Bounds on the magnetization curve of the spin-1 Heisenberg antiferromagnet on a planar tiling (4³; 4⁴; 4⁵), J = (3/4, 1, 1/2)

Spins 1 sit on an infinite planar tiling with the polygons (4³; 4⁴; 4⁵) around its vertices. Its 2D cell has five sites (A1, A2, B, C1, C2), and B(1,0) is B shifted by (1,0) cells. Each cell's ten bonds form three symmetry classes:
class 1, J₁ = 3/4: A1–B, A1–B(1,0), A2–B(0,1), A2–B(1,1) (making one-dimensional strands)
class 2, J₂ = 1: A1–C2, A1–C2(−1,0), A2–C1, A2–C1(1,0) (making chains)
class 3, J₃ = 1/2: A1–C1, A2–C2 (making dimers)
H = Σ J Sᵢ·Sⱼ − h Σ Sᶻᵢ counts each bond once, with ħ = 1. Bound the ground-state energy per site e at every h ≥ 0, and the field h* at which all spins become polarized.

Decimal bounds and ranges are rounded outwards (lower ends down, upper ends up). Gaps come from the rounded bounds.

Let c₁, c₂, c₃ be the mean of ⟨S·S⟩ over each class, and m that of ⟨Sᶻ⟩, which by site letter is m = (2/5)m(A) + (1/5)m(B) + (2/5)m(C). Then e = (3/5)c₁ + (4/5)c₂ + (1/5)c₃ − hm. A piece with total spin T has Tᶻ ≤ T, so any rising line under its levels, plotted against T, is an operator inequality in Tᶻ. Averaged over the piece's symmetry copies, it holds for these means in any state. S₁, S₂, … are a piece's spins as listed, and a sum of spins shares its letter with its quantum number.

The bond A1–B has levels −2, −1, 1 at T = 0, 1, 2, so c₁ ≥ max[−2, m(A) + m(B) − 2, 2m(A) + 2m(B) − 3].
The bond A1–C2 likewise gives c₂ ≥ max[−2, m(A) + m(C) − 2, 2m(A) + 2m(C) − 3].
The bond A1–C1 likewise gives c₃ ≥ max[−2, m(A) + m(C) − 2, 2m(A) + 2m(C) − 3].
(a) On the four-arm star {A1, B, C2, B(1,0), C2(−1,0)}, K = S₂+S₃+S₄+S₅ and T = S₁+K give S₁·K = (1/2)T(T+1) − (1/2)K(K+1) − 1. Its lowest level for each T is −2, −3, −4, −5, −1, 4 at T = 0, 1, 2, 3, 4, 5, and Tᶻ averages to m(A) + 2m(B) + 2m(C). So
  2c₁ + 2c₂ ≥ max[−5, 4m(A) + 8m(B) + 8m(C) − 17, 5m(A) + 10m(B) + 10m(C) − 21].
(b) On the two-arm star {A1, C2, C2(−1,0)}, K = S₂+S₃ and T = S₁+K give S₁·K = (1/2)T(T+1) − (1/2)K(K+1) − 1. Its lowest level for each T is −2, −3, −1, 2 at T = 0, 1, 2, 3, and Tᶻ averages to m(A) + 2m(C). So
  2c₂ ≥ max[−3, 2m(A) + 4m(C) − 5, 3m(A) + 6m(C) − 7].
(c) On the square {A1, A1(1,0), C2, B(1,0)} (opposite corners first), K = S₁+S₂, L = S₃+S₄ and T = K+L give K·L = (1/2)T(T+1) − (1/2)L(L+1) − (1/2)K(K+1). Its lowest level for each T is −6, −5, −3, 0, 4 at T = 0, 1, 2, 3, 4, and Tᶻ averages to 2m(A) + m(B) + m(C). So
  2c₁ + 2c₂ ≥ max[−6, 2m(A) + m(B) + m(C) − 6, 4m(A) + 2m(B) + 2m(C) − 7, 6m(A) + 3m(B) + 3m(C) − 9, 8m(A) + 4m(B) + 4m(C) − 12].
(d) The two-arm star {A1, B, C1} has the levels of (b), and Tᶻ averages to m(A) + m(B) + m(C). So
  c₁ + c₃ ≥ max[−3, 2m(A) + 2m(B) + 2m(C) − 5, 3m(A) + 3m(B) + 3m(C) − 7].

Minimizing e under these, with c₁ ≤ 1, c₂ ≤ 1, c₃ ≤ 1, |m(A)| ≤ 1, |m(B)| ≤ 1 and |m(C)| ≤ 1, gives a broken line:
h | optimal c₁, c₂, c₃ | optimal m(A), m(B), m(C) | e ≥
0 to 2/3 | −1, −3/2, −2 | 0, 1, 0 | −11/5 − (1/5)h
2/3 to 4 | −1, −3/2, −8/5 | −1/5, 4/5, 3/5 | −53/25 − (8/25)h
4 to 100/19 | −1, −1/2, −1/3 | 1/6, 3/4, 11/12 | −16/15 − (7/12)h
100/19 to 6 | −4/7, −1/2, −3/7 | 2/7, 6/7, 6/7 | −29/35 − (22/35)h
6 to 48/7 | 0, 0, 0 | 2/3, 5/6, 5/6 | −(23/30)h
above 48/7 | 1, 1, 1 | 1, 1, 1 | 8/5 − h
As e is concave in h, and its slope is at least −1, only the corners need proof, each by a positive combination of the inequalities. For example:
  h = 0: e = (1/5)c₃ + (3/5)(c₁ + c₂) + (1/5)c₂ ≥ −2/5 − 3/2 − 3/10 = −11/5
  h = 100/19: e = (2/95)(c₁ + c₂ − 2m(A) − 4m(B) − 4m(C)) + (14/95)(c₂ − m(A) − 2m(C)) + (12/95)(2c₂ − 3m(A) − 6m(C)) + (18/95)(2c₁ + 2c₂ − 6m(A) − 3m(B) − 3m(C)) + (1/5)(c₁ + c₃ − 2m(A) − 2m(B) − 2m(C)) ≥ −17/95 − 7/19 − 84/95 − 162/95 − 1 = −393/95
  h = 48/7: e = (3/7)(c₁ − 2m(A) − 2m(B)) + (8/35)(c₂ − 2m(A) − 2m(C)) + (1/35)(c₃ − 2m(A) − 2m(C)) + (2/7)(2c₂ − 3m(A) − 6m(C)) + (6/35)(c₁ + c₃ − 3m(A) − 3m(B) − 3m(C)) ≥ −9/7 − 24/35 − 3/35 − 2 − 6/5 = −184/35

Trial states give upper bounds. In the cone state the spins have azimuth 0° at A1, 0° at A2, 180° at B, 180° at C1, 180° at C2 in every cell, and one polar angle θ. So e ≤ −(8/5) sin²θ + (8/5) cos²θ − h cos θ, which is least at cos θ = (5/32)h, up to 1.
State 1 has A1 and A2 down and the rest up: c₁ = −1, c₂ = −1, c₃ = −1 and m = 1/5, so e ≤ −8/5 − (1/5)h.
State 2 has all spins up: c₁ = 1, c₂ = 1, c₃ = 1 and m = 1, so e ≤ 8/5 − h.

The pieces are added one at a time below. Gaps are relative to 1.600, the size of the trial energy at h = 0. The last column is what the inequalities allow once e is at most the trial energy, before that is rounded.
h | e ≥ from bonds | with (a) | with (b) | with (c) | with (d) | e ≤ | gap | m over its saturated value
0 | −3.200 | −2.300 | −2.200 | −2.200 | −2.200 | −1.600 (state 1) | 38% | ≤ 0.45
1 | −3.400 | −2.500 | −2.500 | −2.467 | −2.440 | −1.800 (state 1) | 40% | ≤ 0.54
2 | −3.600 | −2.900 | −2.900 | −2.800 | −2.760 | −2.000 (state 1) | 48% | ≤ 0.65
3 | −3.800 | −3.400 | −3.300 | −3.134 | −3.080 | −2.303 (cone) | 49% | 0.03 to 0.77
4 | −4.000 | −3.900 | −3.700 | −3.534 | −3.400 | −2.850 (cone) | 34% | 0.16 to 0.85
5 | −4.600 | −4.400 | −4.160 | −4.084 | −3.984 | −3.553 (cone) | 27% | 0.28 to 0.92
6 | −5.200 | −4.900 | −4.750 | −4.686 | −4.600 | −4.412 (cone) | 12% | 0.50 to 0.99

Above h = 48/7 the lower bound equals the polarized state's energy, so h* ≤ 48/7. The cone is lower than that state up to h = 32/5. Small tilts εu, with u = 5, 5, −4, −3, −3 on A1, A2, B, C1, C2, do better. As Σ(uᵢ − uⱼ)² is 324, 256 and 128 by class, they change a cell's energy by ε²/2 times hΣSᵢuᵢ² − ΣJSᵢSⱼ(uᵢ − uⱼ)² = 84h − 563, which is negative for h < 563/84. So 6.702 ≤ h* ≤ 6.858.